Moment hierarchy for the spin-1/2 Heisenberg model on the maple-leaf lattice with centred hexagons, J = (0.5, 1, 0.4, 0.5)

Spins 1/2 sit on the infinite maple-leaf lattice with centred hexagons. Its 2D cell has seven sites (A1 to A6, B), and A5(0,−1) is A5 shifted by (0,−1) cells. Each cell's 21 bonds form four symmetry classes:
class 1, J₁ = 0.5: A1–A3, A1–A4, A2–A5(0,−1), A2–A6(0,−1), A3–A4, A5–A6 (making triangles)
class 2, J₂ = 1: A1–A2, A3–A6, A4–A5(1,0) (making dimers)
class 3, J₃ = 0.4: A1–A5(1,0), A1–A6(0,−1), A2–A3, A2–A4(−1,−1), A3–A5, A4–A6 (making hexagons)
class 4, J₄ = 0.5: A1–B(1,0), A2–B, A3–B, A4–B(1,1), A5–B, A6–B(1,1) (spokes, making six-arm stars)
H = Σ J Sᵢ·Sⱼ counts each bond once, with ħ = 1. Bound the ground-state energy per site, e.

Bounds and proved ranges are rounded outwards (lower ends down, upper ends up). Gaps and percentages come from the printed numbers.

Let c₁, c₂, c₃, c₄ be the means of ⟨S·S⟩ over each class. Then e = (3/7)c₁ + (3/7)c₂ + (12/35)c₃ + (3/7)c₄. Squares give a first bound. Their four-spin terms cancel by S×S = iS, and an unbonded pair is given its extreme S·S.
Let S be A1's spin, and L₁ the sum over A3, A4, L₂ the spin of A2, L₃ the sum over A5(1,0), A6(0,−1) and L₄ the spin of B(1,0). For U = −1.82 S − 0.18 L₁ − 0.5 L₂ − 0.12 L₃ − 0.29 L₄ + iS×(0.36 L₁ + L₂ + 0.25 L₃ + 0.58 L₄) and V = 0.91 + S·(0.36 L₁ + L₂ + 0.25 L₃ + 0.58 L₄),
  0 ≤ U†·U + V² = 3.3124 + 2.3616 S·L₁ + 5.28 S·L₂ + 1.6793 S·L₃ + 3.5496 S·L₄ + 0.1296 L₁² + 0.72 L₁·L₂ + 0.1782 L₁·L₃ + 0.4176 L₁·L₄ + L₂² + 0.495 L₂·L₃ + 1.16 L₂·L₄ + 0.061275 L₃² + 0.2871 L₃·L₄ + 0.3364 L₄².
On average S·L₁ = 2c₁, S·L₂ = c₂, S·L₃ = 2c₃, S·L₄ = c₄, L₁² = 1.5 + 2c₁, L₁·L₂ ≤ 0.25 + c₃, L₁·L₃ ≤ 0.75 + c₂, L₁·L₄ ≤ 0.5, L₂² = 0.75, L₂·L₃ ≤ 0.25 + c₁, L₂·L₄ ≤ 0.25, L₃² ≤ 2, L₃·L₄ = 2c₄ and L₄² = 0.75, so 5.4774 c₁ + 5.4582 c₂ + 4.0786 c₃ + 4.1238 c₄ ≥ −5.56785.
Let S be B's spin, and L₄ the sum over A1(−1,0), A2, A3, A4(−1,−1), A5, A6(−1,−1). For U = −3.44 S − 0.5 L₄ + iS×L₄ and V = 1.72 + S·L₄,
  0 ≤ U†·U + V² = 11.8336 + 11.76 S·L₄ + L₄².
On average S·L₄ = 6c₄ and L₄² ≤ 9 + 12c₃, so 12c₃ + 70.56 c₄ ≥ −20.8336.
Multiplying by 0.07852 and 0.001485 and adding gives e ≥ −0.46813 + R, with the remainder R = −0.00152 c₁ − 0.000007 c₂ + 0.00479 c₃ − 0.00002 c₄ (rounded away from zero). Since c₁ ≤ 1/4, c₂ ≤ 1/4, c₃ ≥ −3/4 and c₄ ≤ 1/4, R ≥ −0.00398. So e ≥ −0.4722.

Any state bounds e from above. These repeat a unit along the given cell vectors, perhaps with commuting or disjoint gates on top, so that interval arithmetic can evaluate them on the infinite lattice.
optimized unit | repeated by | e ≤
21 unentangled spins | (1,2) (1,−1) | −0.2222
21 spins with 63 commuting gates exp(−iθSᶻSᶻ), one a bond, in local axes | (1,2) (1,−1) | −0.3583
two 14-site clusters | (2,0) (1,2) | −0.3621
one 16-site and one 5-site cluster joined by four 4-site gates | (1,2) (1,−1) | −0.3683

The matrix ⟨P†Q⟩ over any list of operators is positive semidefinite in every state. A ground state averaged over symmetries keeps its energy, so entries can be equated under translations and 6 point operations, and many vanish or coincide by spin symmetries and time reversal. Optimizing over the remaining entries, or moments, is a semidefinite program, whose dual certificate is verified in interval arithmetic. Lists are centred on A1 and B, with 1 included, and reach is the sum of an operator's sites' distances from the centre, in bonds. For example, with A1, A3, A2 as sites 0 to 2, the matrix's real part, summed over components, includes
P \ Q | S₀ | S₁ | S₂ | iS₀×S₁ | iS₀×S₂
S₀ | 3/4 | c₁ | c₂ | −c₁ | −c₂
S₁ | c₁ | 3/4 | c₃ | c₁ | 0
S₂ | c₂ | c₃ | 3/4 | 0 | c₂
iS₀×S₁ | −c₁ | c₁ | 0 | 3/8 − (1/2)c₁ | (1/2)c₃
iS₀×S₂ | −c₂ | 0 | c₂ | (1/2)c₃ | 3/8 − (1/2)c₂

rung | operators added (how many at each centre) | moments | e ≥ | relative gap to −0.3683 | uncertified c₁, c₂, c₃, c₄ | seconds
1 | Sᵢ to reach 1 (7+7) | 12 | −0.6669 | 81% | −0.38, −0.67, 0.04, −0.54 | <0.1
2 | Sᵢ to reach 2 (19+19) | 40 | −0.6669 | 81% | −0.38, −0.67, 0.04, −0.54 | <0.1
3 | Sᵢ·Sⱼ on bonds to reach 4 (42+42) | 260 | −0.4756 | 29% | −0.17, −0.65, 0.08, −0.35 | 0.1
4 | Sᵢ×Sⱼ on bonds to reach 3 (30+30) | 534 | −0.4058 | 10% | −0.14, −0.57, 0.02, −0.26 | 0.2
5 | rank-2 SᵢSⱼ on bonds to reach 3 (30+30) | 534 | −0.4058 | 10% | −0.14, −0.57, 0.02, −0.26 | 0.3
6 | products of spins two steps apart to reach 2 (63+63) | 1325 | −0.4008 | 8.8% | −0.13, −0.58, 0.05, −0.26 | 1
7 | three-spin products to reach 2 (60+60) | 1325 | −0.3971 | 7.8% | −0.12, −0.59, 0.05, −0.25 | 2
8 | Sᵢ to reach 3 (37+37); Sᵢ·Sⱼ on bonds to reach 6 (90+90); Sᵢ×Sⱼ on bonds to reach 4 (42+42); rank-2 SᵢSⱼ on bonds to reach 4 (42+42); three-spin products to reach 3 (156+156) | 4319 | −0.3919 | 6.4% | −0.11, −0.60, 0.05, −0.24 | 28
Rank 2 is the symmetric traceless part of the tensor product, and pairs two steps apart get all three products. Three-spin products live on connected triples, as Sᵢ(Sⱼ·Sₖ) and Sᵢ·(Sⱼ×Sₖ). The levels of a six-arm star require 6c₄ ≥ −2, but rungs 1, 2 and 3 have −3.24, −3.24 and −2.10. Rung 4 has −1.56.

Starting from rung 7's −0.3971, each group of operators is either dropped or extended by one shell, and the extensions' gains were used to choose rung 8:
operators | e ≥ if dropped | next reach (how many) | moments | e ≥ if extended
Sᵢ | −0.4023 | 3 (37+37) | 1768 | −0.3961
Sᵢ·Sⱼ on bonds | −0.3973 | 5 (72+72) | 1789 | −0.3967
Sᵢ×Sⱼ on bonds | −0.4024 | 4 (42+42) | 1703 | −0.3966
rank-2 SᵢSⱼ on bonds | −0.3971 | 4 (42+42) | 1703 | −0.3971
products of spins two steps apart | −0.3996 | 3 (135+135) | 2522 | −0.3962
three-spin products | −0.4008 | 3 (156+156) | 2318 | −0.3928
Of the extensions that were run, that of three-spin products gains most, 0.0043 or 15% of that rung's gap. Adding Sᵢ·Sⱼ on bonds gained 0.1913 at first, but only 0.0002 of that is lost by dropping them now.

Rung 8 raises the −0.4722 worked out above to −0.3919, with a separate certificate that isn't printed. So −0.3919 ≤ e ≤ −0.3683, which is 0.1461 to 0.1697 below the unentangled state's −0.2222. Diagonalizing 14 sites with periods (1,2) (1,0) gives an uncertified −0.3803. Minimizing and maximizing a mean under rung 7 and e ≤ −0.3683 bounds it too.
symmetry-averaged mean | rung 8, uncertified | best trial state | proved range
c₁ | −0.112 | −0.067 | −0.229 to 0.034
c₂ | −0.601 | −0.649 | −0.723 to −0.355
c₃ | 0.048 | 0.043 | not run
c₄ | −0.240 | −0.177 | −0.299 to −0.122
S·S on A1–A6 (2 steps) | 0.083 | not run | −0.074 to 0.205
S·S on A1–B (2 steps) | 0.165 | not run | 0.032 to 0.229
S·S on A1–A1(1,0) (3 steps) | −0.059 | not run | −0.358 to 0.219
S·S on A1–A1(0,1) (3 steps) | −0.064 | not run | not run
S·S on A1–A2(−1,0) (4 steps) | 0.062 | not run | not run

At other values of J₃, rung 7 and a state with commuting gates, its repeating unit and angles chosen afresh for each row, give these bounds, beside the rung's uncertified means:
J₃ | e ≥ | e ≤ | relative gap | c₁ | c₂ | c₃ | c₄ | S·S on A1–A6
−0.2 | −0.4492 | −0.3929 | 14% | −0.16 | −0.55 | 0.14 | −0.28 | 0.07
0 | −0.4269 | −0.3764 | 13% | −0.15 | −0.58 | 0.12 | −0.27 | 0.08
0.2 | −0.4091 | −0.3654 | 12% | −0.13 | −0.59 | 0.09 | −0.26 | 0.09
0.6 | −0.3935 | −0.3537 | 11% | −0.11 | −0.54 | −0.03 | −0.24 | 0.09
0.8 | −0.4179 | −0.3506 | 19% | −0.07 | −0.32 | −0.26 | −0.18 | 0.06
1.2 | −0.5340 | −0.4427 | 21% | −0.04 | −0.19 | −0.38 | −0.11 | 0.06